A lower bound worked in full for H₂AsBr, (4e, 4o)

The model geometry is Cs, with these bond lengths in Å: As–Br 2.35; each As–H 1.53. Angles: H1–As–H2 91°, H1–As–Br 95°. H is the Coulomb Hamiltonian of 4 electrons in the 4 natural orbitals of a ¹A′ CASSCF/cc-pVDZ solution, with 33 inner orbitals (24 a′, 9 a″) kept full.

Orbitals (Cs labels; main atomic weights):
1 (a′): σ(As–H); As 4p 52%, H 1s 44%
2 (a″): σ(As–H); H 1s 53%, As 4p 44%
3 (a″): σ*(As–H); As 4p 51%, H 1s 45%
4 (a′): σ*(As–H); H 1s 48%, As 4p 33%

With E_pq = Σ_σ a†_pσ a_qσ, and leaving out the constant energy of the nuclei and inner orbitals, H = Σ h_pq E_pq + ½ Σ (pq|rs)(E_pq E_rs − δ_qr E_ps). The integrals below, rounded to whole millihartrees (mEh), define this finite model, whose lower bounds say nothing about the continuum. Those not related to them by permutation symmetry are zero.
h₁₁ = −1665, h₂₂ = −1623, h₃₃ = −1065, h₄₄ = −1081, h₁₄ = −7, h₂₃ = 56
(11|11) = 422, (22|22) = 418, (33|33) = 412, (44|44) = 466, (11|22) = 403, (11|33) = 385, (11|44) = 430, (22|33) = 401, (22|44) = 419, (33|44) = 411
(12|12) = 112, (13|13) = 58, (14|14) = 79, (23|23) = 87, (24|24) = 75, (34|34) = 111
(11|14) = −6, (11|23) = −43, (12|13) = −65, (12|24) = −72, (12|34) = 102, (13|24) = 63, (13|34) = −72, (14|22) = −31, (14|23) = 64, (14|33) = −29, (14|44) = −25, (22|23) = −35, (23|33) = −23, (23|44) = −60, (24|34) = −81

Enclose its lowest singlet energy E by a trial state and a certificate short enough to check.

Energy bounds are rounded outwards (lower ones down, upper ones up), and floors on eigenvalues and the certificate's constant are rounded down. Gaps come from the printed energies.

The determinant Φ with occupations |2200⟩ has E₀ = 2h₁₁ + 2h₂₂ + (11|11) + (22|22) + 4(11|22) − 2(12|12) = −4348. These orthogonal functions have its spin:
E₃₂²Φ/2, with coupling to Φ (23|23) = 87, lies −2h₂₂ + 2h₃₃ − (22|22) + (33|33) − 4(11|22) + 4(11|33) + 2(12|12) − 2(13|13) = 1146 above it
E₄₁²Φ/2, with coupling to Φ (14|14) = 79, lies −2h₁₁ + 2h₄₄ − (11|11) + (44|44) − 4(11|22) + 4(22|44) + 2(12|12) − 2(24|24) = 1350 above it
E₃₁E₄₂Φ, with squared norm 4 and coupling to Φ 4(13|24) − 2(14|23) = 124
E₄₂²Φ/2, with coupling to Φ (24|24) = 75
E₃₁²Φ/2, with coupling to Φ (13|13) = 58
On Φ and these, H − E₀ has the lower triangle [0; 87, 1146; 79, 0, 1350; 124, −332, −332, 5206; 75, 111, 112, 48, 1306; 58, 112, 111, 48, 0, 1232]. The coefficients 1, −0.08, −0.06, −0.03, −0.04, −0.03 give E ≤ −4348 − 20.6438/1.0161 ≤ −4368.31. Full CI, which is numerically exact, gives E ≤ −4380.674, so the correlation energy E₀ − E is 32.674 mEh.

On 4 electrons, H is a sum over pairs of K = (h + h′)/3 + v, where h and h′ act on the pair's two electrons and v is their repulsion. A singlet has on average 3 singlet and 3 triplet pairs. Each costs at least K's lowest eigenvalue for its spin (the D condition). The normalized pair 11 has 2×(−1665)/3 + 422 = −688.0, and 12 has (−1665 − 1623)/3 + 403 ± 112. Here are K's blocks, as rounded lower triangles, each with a floor on its eigenvalues that was proved by exact elimination.
Singlet 11, 14, 22, 23, 33, 44: [−688.0; −11.8, −406.3; 112.0, −101.8, −664.0; −91.9, 165.0, −23.1, −408.0; 58.0, −101.8, 87.0, −6.1, −298.0; 79.0, −38.7, 75.0, −114.6, 111.0, −254.7] ≥ −815.0
Singlet 12, 13, 24, 34: [−581.0; −89.3, −467.0; −105.3, 166.0, −407.3; 127.0, −103.3, −122.3, −193.3] ≥ −644.0
Triplet 12, 13, 24, 34: [−805.0; 40.7, −583.0; −38.7, 38.0, −557.3; −1.0, −40.7, 39.7, −415.3] ≥ −820.5
Triplet 14, 23: [−564.3; 39.0, −582.0] ≥ −613.2
So E ≥ −3×815.0 − 3×820.5 = −4906.5, a gap of 1609% of the correlation energy.

Holes give the Q condition. The full shell has the Fock elements F₁₁ = −1665 + 422 + 2×403 − 112 + 2×385 − 58 + 2×430 − 79 = 944, F₂₂ = −1623 + 418 + 2×403 − 112 + 2×401 − 87 + 2×419 − 75 = 967, F₃₃ = −1065 + 412 + 2×385 − 58 + 2×401 − 87 + 2×411 − 111 = 1485, F₄₄ = −1081 + 466 + 2×430 − 79 + 2×419 − 75 + 2×411 − 111 = 1640, F₁₄ = −14 and F₂₃ = −62, and the energy tr(h + F) = −398. Its 4 holes have −F for h and the same repulsion, and form 3 singlet and 3 triplet pairs.
Singlet 11, 14, 22, 23, 33, 44: [−207.3; −1.9, −352.3; 112.0, −101.8, −226.7; −91.9, 165.0, −20.3, −329.3; 58.0, −101.8, 87.0, −3.3, −578.0; 79.0, −28.8, 75.0, −114.6, 111.0, −627.3] ≥ −752.4
Singlet 12, 13, 24, 34: [−122.0; −87.3, −366.7; −98.3, 166.0, −375.0; 127.0, −96.3, −120.3, −519.7] ≥ −597.6
Triplet 12, 13, 24, 34: [−346.0; 42.7, −482.7; −45.7, 38.0, −525.0; −1.0, −47.7, 41.7, −741.7] ≥ −760.8
Triplet 14, 23: [−510.3; 39.0, −503.3] ≥ −546.0
So E ≥ −398 − 3×752.4 − 3×760.8 = −4937.6, a gap of 1704%.

Subtracting squares first does better. Let γ_pq = ⟨E_pq⟩ and Γ_pq,rs = Σ_στ ⟨a†_pσ a†_qτ a_sτ a_rσ⟩ = Γ_qp,sr = Γ_rs,pq in a real state, so that ⟨H⟩ = Σ h_pq γ_pq + ½ Σ (pr|qs) Γ_pq,rs. ‖B‖² is ⟨B†B⟩ summed over any spin components, P†_pq = a†_p↑a†_q↓ + a†_q↑a†_p↓ (one term if p = q), and σ_pq = a†_p σ a_q with Pauli's matrices.
s₁ = ‖P†₁₂ − 0.9P†₁₃ − 0.78P†₂₄ + 0.11P†₃₄‖² = 4.861 − 1.81γ₁₁ − 1.6084γ₂₂ − 0.8221γ₃₃ − 0.6205γ₄₄ + 1.758γ₁₄ + 1.9716γ₂₃ + Γ₁₂,₁₂ + Γ₁₂,₂₁ + 0.81Γ₁₃,₁₃ + 0.81Γ₁₃,₃₁ + 0.6084Γ₂₄,₂₄ + 0.6084Γ₂₄,₄₂ + 0.0121Γ₃₄,₃₄ + 0.0121Γ₃₄,₄₃ − 1.8Γ₁₂,₁₃ − 1.56Γ₁₂,₂₄ − 1.8Γ₁₂,₃₁ + 0.22Γ₁₂,₃₄ − 1.56Γ₁₂,₄₂ + 0.22Γ₁₂,₄₃ + 1.404Γ₁₃,₂₄ − 0.198Γ₁₃,₃₄ + 1.404Γ₁₃,₄₂ − 0.198Γ₁₃,₄₃ − 0.1716Γ₂₄,₃₄ − 0.1716Γ₂₄,₄₃
s₂ = ‖P†₂₂ + 0.99P†₁₁ + 0.15P†₄₄ + 0.13P†₃₃‖² = 2.0195 − 0.9801γ₁₁ − γ₂₂ − 0.0169γ₃₃ − 0.0225γ₄₄ + 0.49005Γ₁₁,₁₁ + 0.5Γ₂₂,₂₂ + 0.00845Γ₃₃,₃₃ + 0.01125Γ₄₄,₄₄ + 0.99Γ₁₁,₂₂ + 0.1287Γ₁₁,₃₃ + 0.1485Γ₁₁,₄₄ + 0.13Γ₂₂,₃₃ + 0.15Γ₂₂,₄₄ + 0.0195Γ₃₃,₄₄
s₃ = ‖P†₁₄ + 0.79P†₂₃ − 0.62P†₂₂ − 0.07P†₃₃‖² = 3.6375 − γ₁₁ − 1.0085γ₂₂ − 0.629γ₃₃ − γ₄₄ + 1.0902γ₂₃ + Γ₁₄,₁₄ + Γ₁₄,₄₁ + 0.1922Γ₂₂,₂₂ + 0.6241Γ₂₃,₂₃ + 0.6241Γ₂₃,₃₂ + 0.00245Γ₃₃,₃₃ − 1.24Γ₁₄,₂₂ + 1.58Γ₁₄,₂₃ + 1.58Γ₁₄,₃₂ − 0.14Γ₁₄,₃₃ − 0.9796Γ₂₂,₂₃ + 0.0434Γ₂₂,₃₃ − 0.1106Γ₂₃,₃₃
s₄ = ‖P†₁₂ + 0.94P†₁₃ + 0.21P†₂₄ + 0.1P†₃₄‖² = 3.8754 − 1.8836γ₁₁ − 1.0441γ₂₂ − 0.8936γ₃₃ − 0.0541γ₄₄ − 0.608γ₁₄ − 1.922γ₂₃ + Γ₁₂,₁₂ + Γ₁₂,₂₁ + 0.8836Γ₁₃,₁₃ + 0.8836Γ₁₃,₃₁ + 0.0441Γ₂₄,₂₄ + 0.0441Γ₂₄,₄₂ + 0.01Γ₃₄,₃₄ + 0.01Γ₃₄,₄₃ + 1.88Γ₁₂,₁₃ + 0.42Γ₁₂,₂₄ + 1.88Γ₁₂,₃₁ + 0.2Γ₁₂,₃₄ + 0.42Γ₁₂,₄₂ + 0.2Γ₁₂,₄₃ + 0.3948Γ₁₃,₂₄ + 0.188Γ₁₃,₃₄ + 0.3948Γ₁₃,₄₂ + 0.188Γ₁₃,₄₃ + 0.042Γ₂₄,₃₄ + 0.042Γ₂₄,₄₃
s₅ = ‖P†₂₃ + 0.69P†₁₄ − 0.63P†₁₁ − 0.07P†₄₄‖² = 3.354 − 0.873γ₁₁ − γ₂₂ − γ₃₃ − 0.481γ₄₄ + 0.966γ₁₄ + 0.19845Γ₁₁,₁₁ + 0.4761Γ₁₄,₁₄ + 0.4761Γ₁₄,₄₁ + Γ₂₃,₂₃ + Γ₂₃,₃₂ + 0.00245Γ₄₄,₄₄ − 0.8694Γ₁₁,₁₄ − 1.26Γ₁₁,₂₃ + 0.0441Γ₁₁,₄₄ + 1.38Γ₁₄,₂₃ + 1.38Γ₁₄,₃₂ − 0.0966Γ₁₄,₄₄ − 0.14Γ₂₃,₄₄
s₆ = ‖σ₂₃ + 0.91σ₁₄ − 0.14σ₃₂ − 0.13σ₄₁‖² = 0.0507γ₁₁ + 0.0588γ₂₂ + 3γ₃₃ + 2.4843γ₄₄ − 1.69Γ₁₄,₁₄ − 0.845Γ₁₄,₄₁ − 2.0392Γ₂₃,₂₃ − 1.0196Γ₂₃,₃₂ + 0.7098Γ₁₁,₄₄ + 1.0296Γ₁₂,₃₄ + 0.5148Γ₁₂,₄₃ − 3.7128Γ₁₃,₂₄ − 1.8564Γ₁₃,₄₂ + 0.84Γ₂₂,₃₃
s₇ = ‖σ₂₄ + 0.9σ₁₃ − 0.11σ₄₂ − 0.09σ₃₁‖² = 0.0243γ₁₁ + 0.0363γ₂₂ + 2.43γ₃₃ + 3γ₄₄ − 1.6362Γ₁₃,₁₃ − 0.8181Γ₁₃,₃₁ − 2.0242Γ₂₄,₂₄ − 1.0121Γ₂₄,₄₂ + 0.486Γ₁₁,₃₃ + 0.378Γ₁₂,₃₄ + 0.756Γ₁₂,₄₃ − 3.6396Γ₁₄,₂₃ − 1.8198Γ₁₄,₃₂ + 0.66Γ₂₂,₄₄
s₈ = ‖E₂₃ + 0.72E₁₄ + 0.15E₃₂ + 0.14E₄₁‖² = 0.0196γ₁₁ + 0.0225γ₂₂ + γ₃₃ + 0.5184γ₄₄ + 0.538Γ₁₄,₄₁ + 1.0225Γ₂₃,₃₂ + 0.2016Γ₁₁,₄₄ + 0.496Γ₁₂,₄₃ + 1.482Γ₁₃,₄₂ + 0.3Γ₂₂,₃₃
s₉ = ‖P†₂₄ − 0.53P†₁₃ + 0.29P†₁₂ + 0.03P†₃₄‖² = 2.7318 − 0.365γ₁₁ − 1.0841γ₂₂ − 0.2818γ₃₃ − 1.0009γ₄₄ − 0.5482γ₁₄ + 0.2474γ₂₃ + 0.0841Γ₁₂,₁₂ + 0.0841Γ₁₂,₂₁ + 0.2809Γ₁₃,₁₃ + 0.2809Γ₁₃,₃₁ + Γ₂₄,₂₄ + Γ₂₄,₄₂ + 0.0009Γ₃₄,₃₄ + 0.0009Γ₃₄,₄₃ − 0.3074Γ₁₂,₁₃ + 0.58Γ₁₂,₂₄ − 0.3074Γ₁₂,₃₁ + 0.0174Γ₁₂,₃₄ + 0.58Γ₁₂,₄₂ + 0.0174Γ₁₂,₄₃ − 1.06Γ₁₃,₂₄ − 0.0318Γ₁₃,₃₄ − 1.06Γ₁₃,₄₂ − 0.0318Γ₁₃,₄₃ + 0.06Γ₂₄,₃₄ + 0.06Γ₂₄,₄₃

In ⟨H⟩ − 93.5s₁ − 111s₂ − 101s₃ − 27.7s₄ − 90s₅ − 52.2s₆ − 61.9s₇ − 10s₈ − 2s₉, these coefficients change:
constant: −4.861×93.5 − 2.0195×111 − 3.6375×101 − 3.8754×27.7 − 3.354×90 − 2.7318×2 ≥ −1460.73
γ₁₁: −1665 + 1.81×93.5 + 0.9801×111 + 101 + 1.8836×27.7 + 0.873×90 − 0.0507×52.2 − 0.0243×61.9 − 0.0196×10 + 0.365×2 ≈ −1158.84
γ₂₂: −1623 + 1.6084×93.5 + 111 + 1.0085×101 + 1.0441×27.7 + 90 − 0.0588×52.2 − 0.0363×61.9 − 0.0225×10 + 1.0841×2 ≈ −1144.21
γ₃₃: −1065 + 0.8221×93.5 + 0.0169×111 + 0.629×101 + 0.8936×27.7 + 90 − 3×52.2 − 2.43×61.9 − 10 + 0.2818×2 ≈ −1124.43
γ₄₄: −1081 + 0.6205×93.5 + 0.0225×111 + 101 + 0.0541×27.7 + 0.481×90 − 2.4843×52.2 − 3×61.9 − 0.5184×10 + 1.0009×2 ≈ −1193.26
γ₁₄: −14 − 1.758×93.5 + 0.608×27.7 − 0.966×90 + 0.5482×2 ≈ −247.38
γ₂₃: 112 − 1.9716×93.5 − 1.0902×101 + 1.922×27.7 − 0.2474×2 ≈ −129.71
Γ₁₁,₁₁: 211 − 0.49005×111 − 0.19845×90 ≈ 138.74
Γ₁₂,₁₂: 403 − 93.5 − 27.7 − 0.0841×2 ≈ 281.63
Γ₁₂,₂₁: 112 − 93.5 − 27.7 − 0.0841×2 ≈ −9.37
Γ₁₃,₁₃: 385 − 0.81×93.5 − 0.8836×27.7 + 1.6362×61.9 − 0.2809×2 ≈ 385.51
Γ₁₃,₃₁: 58 − 0.81×93.5 − 0.8836×27.7 + 0.8181×61.9 − 0.2809×2 ≈ 7.87
Γ₁₄,₁₄: 430 − 101 − 0.4761×90 + 1.69×52.2 ≈ 374.37
Γ₁₄,₄₁: 79 − 101 − 0.4761×90 + 0.845×52.2 − 0.538×10 = −26.12
Γ₂₂,₂₂: 209 − 0.5×111 − 0.1922×101 ≈ 134.09
Γ₂₃,₂₃: 401 − 0.6241×101 − 90 + 2.0392×52.2 ≈ 354.41
Γ₂₃,₃₂: 87 − 0.6241×101 − 90 + 1.0196×52.2 − 1.0225×10 ≈ −23.04
Γ₂₄,₂₄: 419 − 0.6084×93.5 − 0.0441×27.7 + 2.0242×61.9 − 2 ≈ 484.19
Γ₂₄,₄₂: 75 − 0.6084×93.5 − 0.0441×27.7 + 1.0121×61.9 − 2 ≈ 77.54
Γ₃₃,₃₃: 206 − 0.00845×111 − 0.00245×101 ≈ 204.81
Γ₃₄,₃₄: 411 − 0.0121×93.5 − 0.01×27.7 − 0.0009×2 ≈ 409.59
Γ₃₄,₄₃: 111 − 0.0121×93.5 − 0.01×27.7 − 0.0009×2 ≈ 109.59
Γ₄₄,₄₄: 233 − 0.01125×111 − 0.00245×90 ≈ 231.53
Γ₁₁,₁₄: −12 + 0.8694×90 ≈ 66.25
Γ₁₁,₂₂: 112 − 0.99×111 = 2.11
Γ₁₁,₂₃: −130 + 1.26×90 = −16.6
Γ₁₁,₃₃: 58 − 0.1287×111 − 0.486×61.9 ≈ 13.63
Γ₁₁,₄₄: 79 − 0.1485×111 − 0.0441×90 − 0.7098×52.2 − 0.2016×10 ≈ 19.48
Γ₁₂,₁₃: −86 + 1.8×93.5 − 1.88×27.7 + 0.3074×2 ≈ 30.84
Γ₁₂,₂₄: −144 + 1.56×93.5 − 0.42×27.7 − 0.58×2 ≈ −10.93
Γ₁₂,₃₁: −130 + 1.8×93.5 − 1.88×27.7 + 0.3074×2 ≈ −13.16
Γ₁₂,₃₄: 126 − 0.22×93.5 − 0.2×27.7 − 1.0296×52.2 − 0.378×61.9 − 0.0174×2 ≈ 22.71
Γ₁₂,₄₂: −62 + 1.56×93.5 − 0.42×27.7 − 0.58×2 ≈ 71.07
Γ₁₂,₄₃: 128 − 0.22×93.5 − 0.2×27.7 − 0.5148×52.2 − 0.756×61.9 − 0.496×10 − 0.0174×2 ≈ 23.23
Γ₁₃,₂₄: 204 − 1.404×93.5 − 0.3948×27.7 + 3.7128×52.2 + 1.06×2 ≈ 257.72
Γ₁₃,₃₄: −144 + 0.198×93.5 − 0.188×27.7 + 0.0318×2 ≈ −130.63
Γ₁₃,₄₂: 128 − 1.404×93.5 − 0.3948×27.7 + 1.8564×52.2 − 1.482×10 + 1.06×2 ≈ 69.99
Γ₁₃,₄₃: −58 + 0.198×93.5 − 0.188×27.7 + 0.0318×2 ≈ −44.63
Γ₁₄,₂₂: −144 + 1.24×101 = −18.76
Γ₁₄,₂₃: 204 − 1.58×101 − 1.38×90 + 3.6396×61.9 ≈ 145.51
Γ₁₄,₃₂: 126 − 1.58×101 − 1.38×90 + 1.8198×61.9 ≈ −45.13
Γ₁₄,₃₃: −144 + 0.14×101 = −129.86
Γ₁₄,₄₄: −50 + 0.0966×90 ≈ −41.31
Γ₂₂,₂₃: −70 + 0.9796×101 ≈ 28.94
Γ₂₂,₃₃: 87 − 0.13×111 − 0.0434×101 − 0.84×52.2 − 0.3×10 ≈ 21.34
Γ₂₂,₄₄: 75 − 0.15×111 − 0.66×61.9 ≈ 17.5
Γ₂₃,₃₃: −46 + 0.1106×101 ≈ −34.83
Γ₂₃,₄₄: −162 + 0.14×90 = −149.4
Γ₂₄,₃₄: −120 + 0.1716×93.5 − 0.042×27.7 − 0.06×2 ≈ −105.24
Γ₂₄,₄₃: −162 + 0.1716×93.5 − 0.042×27.7 − 0.06×2 ≈ −147.24
Γ₃₃,₄₄: 111 − 0.0195×111 ≈ 108.84
Sharing each, unrounded, among its equal moments gives new integrals, and a new K.
Singlet 11, 14, 22, 23, 33, 44: [−495.08; −11.46, −435.79; 2.11, −13.27, −494.63; −11.74, 50.19, −10.11, −424.84; 13.63, −91.82, 21.34, −55.20, −339.99; 19.48, −87.51, 17.50, −105.64, 108.84, −332.45] ≥ −497.82
Singlet 12, 13, 24, 34: [−495.42; −12.78, −367.72; −11.16, 163.86, −217.42; 22.97, −128.86, −147.86, −253.38] ≥ −497.78
Triplet 12, 13, 24, 34: [−476.68; 0.38, −383.45; 0.23, 93.86, −372.51; −0.26, −1.77, −0.62, −472.56] ≥ −476.71
Triplet 14, 23: [−383.55; 95.32, −378.76] ≥ −476.51
So E ≥ −1460.73 − 3×497.82 − 3×476.71 = −4384.32, a gap of 11%, and with the short trial state −4384.32 ≤ E ≤ −4368.31.

What each square buys, with the weights optimized afresh each time:
square | E ≥ with those up to it | E ≥ with all but it
s₁ | −4646 | −4617
s₂ | −4487.5 | −4596
s₃ | −4473.0 | −4440.8
s₄ | −4454.0 | −4436.9
s₅ | −4421.9 | −4429.3
s₆ | −4407.8 | −4407.6
s₇ | −4386.1 | −4407.4
s₈ | −4384.4 | −4385.8
s₉ | −4383.7 | −4384.4

A semidefinite program over all squares of aa, a†a† and a†a (DQG) certifies −4381.373 (a gap of 2.1%, in 0.05 s). Adding T1 and T2′, the sums of two squares of cubic operators whose three-electron terms cancel, gives −4380.675 (exact but for rounding).